Ground state of 5 logarithmic charges on the real line beside 1 fixed charge

5 classical unit charges move on the real line, with the pair energy −ln|x − x′|. Each also has the energy U(x) = x²/2 − 3x − 3 ln|x|, from a displaced harmonic trap and a charge 3 fixed at 0. Find the lowest energy E₀, and how many charges lie on each side of 0.

Bounds, including the cost of any other n, are rounded outwards (lower ones down, upper ones up). Gaps come from the printed bounds.

With the order fixed, and the number n of charges left of 0, every term is convex, so the energy lies above its tangent plane and a stationary point is that sector's minimum. Following Stieltjes, let y = Π(x − x_i). The force on x_i from the other mobile charges is y″/(2y′), and must equal U′ = x − 3 − 3/x. So xy″ + (−2x² + 6x + 6)y′ vanishes at all 5 zeros of y, and is a multiple of y. The leading power fixes the factor as −10x + λ, with λ still free.

Moving −10xy to the left leaves a tridiagonal eigenvalue problem for λ:
1 ↦ 10x
x ↦ 8x² + 6x + 6
x² ↦ 6x³ + 12x² + 14x
x³ ↦ 4x⁴ + 18x³ + 24x²
x⁴ ↦ 2x⁵ + 24x⁴ + 36x³
x⁵ ↦ 30x⁵ + 50x⁴
The leading minors of λ minus this matrix, by the three-term recursion, are
λ
λ² − 6λ − 60
λ³ − 18λ² − 100λ + 720
λ⁴ − 36λ³ + 80λ² + 3384λ − 4320
λ⁵ − 60λ⁴ + 800λ³ + 4056λ² − 71136λ
λ⁶ − 90λ⁵ + 2500λ⁴ − 16344λ³ − 200816λ² + 1795680λ + 432000

The last has 6 real roots. Each gives a y with a different n, as isolating its zeros in interval arithmetic shows, so every sector is covered. Σx and E use the unrounded zeros.
λ | Σx | zeros | n | E, at least
−8.748 | 19.374 | 2.094, 2.994, 3.847, 4.724, 5.714 | 0 | −40.579758
−0.235 | 15.117 | −0.962, 2.562, 3.533, 4.474, 5.51 | 1 | −34.9632
9.029 | 10.486 | −1.327, −0.663, 3.076, 4.146, 5.254 | 2 | −25.7327
19.038 | 5.481 | −1.624, −0.979, −0.497, 3.665, 4.916 | 3 | −12.8327
29.76 | 0.12 | −1.886, −1.25, −0.769, −0.391, 4.416 | 4 | 3.9043
41.155 | −5.578 | −2.124, −1.495, −1.013, −0.627, −0.319 | 5 | 24.7592
Each sector attains its E, so −40.579758 ≤ E₀ ≤ −40.579757, with n = 0. Any other n costs at least 5.6 more. For n = 0, y ≈ x⁵ − 19.37x⁴ + 146.1x³ − 535.2x² + 949.6x − 651.3.

Cluster bounds, for comparison. Averaging over all subsets of m charges, E is 20/(m(m − 1)) times the mean energy of a subset in the weaker field tU, with t = (m − 1)/4. The same equation gives a subset's minimum. The last column is the gap per pair, relative to the unit coupling.
m | t | best positions | minimum | factor | lower bound | gap
2 | 1/4 | 2.592, 5.148 | −4.53418 | 10 | −45.342 | 48%
3 | 1/2 | 2.329, 3.846, 5.444 | −12.81742 | 10/3 | −42.725 | 21%
4 | 3/4 | 2.187, 3.304, 4.399, 5.607 | −24.84486 | 5/3 | −41.409 | 8.3%